The one-dimensional soft-Coulomb model of He₂²⁺

Two electrons on a continuous line repel by w(r) = 1/√(r² + 1), in atomic units. Fixed nuclei of charges 2 and 2 at x = −0.5 and 0.5 attract each with v(x) = −2/√((x + 0.5)² + 1) − 2/√((x − 0.5)² + 1). E is the lowest singlet, and E′ the second singlet. Nuclear repulsion is not included.

Bounds, including those on v, orbital energies and Onsager's cost, are rounded outwards (lower ones down, upper ones up). Gaps and the percentage recovered come from the printed numbers.

Cutting the line at ±8 with Neumann conditions can only lower E, and v ≥ −0.499 outside. With one or two electrons out there, their repulsion dropped and the rest bounded as below, the energy is at least −3.022 − 0.499 = −3.521 or −2 × 0.499 = −0.998. So a lower bound for |x| < 8 holds on the whole line, up to −3.521.

At the nuclei, v(0.5) = −2/√2 − 2 = −3.414. Inside the cuts, orbitals 1 to 5 have energies of at least −3.022, −2.026, −1.351, −0.956, −0.709. Dropping w gives E ≥ −2 × 3.022 = −6.044.

Onsager: w is positive definite, so the two electrons with countercharges 0.9 and 0.9 at −0.5 and 0.5 have energy ≥ 0, self-terms included. In place of their repulsion, v becomes −1.1/√((x + 0.5)² + 1) − 1.1/√((x − 0.5)² + 1), at a cost of ½(2 + 0.9² + 0.9²)w(0) + 0.81w(1) ≤ 2.383. The new levels inside the cuts give E ≥ −2 × 1.569 − 2.383 = −5.521, recovering 67% of w's effect (about 0.777).

A preliminary trial state gives E ≤ −5.26. Bazley's inequality w ≥ P[P(w + c)⁻¹P]⁻¹P − c holds for any projection P and shift c > 0. If P keeps the orbital products with energy under the cutoff −5.26 + c, all others stay at or above −5.26, and a finite matrix gives the bound. For the orbitals (1,1) alone, ⟨w⟩ ≈ 0.792 would become 1/0.6810 − 0.7 ≈ 0.768 at c = 0.7. The cutoff −4.56 keeps (1,1) and (1,2), where 1/(w + 0.7) ≈ [[0.681, 0], [0, 0.704]]. From unrounded entries and orbital energies, H becomes [[−5.2743, 0], [0, −4.3261]], which gives −5.275. The best trial state's main configurations in the first eight orbitals have these uncertified weights.
orbitals | energy | in that matrix's lowest state | in the best trial state
(1,1) | −2 × 3.022 = −6.044 | 1.0000 | 0.9902
(1,3) | −3.022 − 1.351 = −4.373 | left out | 0.0054
(2,2) | −2 × 2.026 = −4.052 | left out | 0.0035
(1,5) | −3.022 − 0.709 = −3.731 | left out | 0.0003
all others | – | under 0.0005 | 0.0006

Rayleigh–Ritz with walls at ±8 gives upper bounds, and gaps are relative to w's effect, 0.777.
c | cutoff | Neumann states | lower | upper | gap | time
0.7 | −4.56 | 2 | −5.275 | −5.250 | 3.2% | 40 ms
1.5 | −3.76 | 5 | −5.2684 | −5.2645 | 0.50% | 40 ms
3 | −2.26 | 20 | −5.26723 | −5.26636 | 0.11% | 50 ms
5 | −0.26 | 61 | −5.26704 | −5.26686 | 0.023% | 60 ms
10 | 4.74 | 169 | −5.266993 | −5.266978 | 0.0019% | 90 ms
Neumann cuts at ±1 give −5.894 inside but only −6.259 outside, and walls there give −3.609. Neumann cuts at ±3 give −5.273 inside and −4.316 outside, and walls there give −5.261. Altogether −5.266993 ≤ E ≤ −5.266978.

The same method encloses the other state.
state | bound without w (inside the cuts) | main orbitals and weight | lower | upper | minus E
second singlet | −5.048 | (1,2), 97% | −4.3278194 | −4.3278108 | [0.9391586, 0.9391822]

Moving the two nuclei gives:
distance | nuclear repulsion | that plus E | E′ − E
0.5 | 4w(0.5) = 3.5777 | [−1.94170, −1.94169] | [1.07180, 1.07182]
1 | 4w(1) = 2.8284271 | [−2.438566, −2.438550] | [0.9391586, 0.9391822]
1.5 | 4w(1.5) = 2.2188 | [−2.71501, −2.71500] | [0.77323, 0.77325]
2.5 | 4w(2.5) = 1.4856 | [−2.80055, −2.80054] | [0.50100, 0.50102]
The total falls at each step outwards.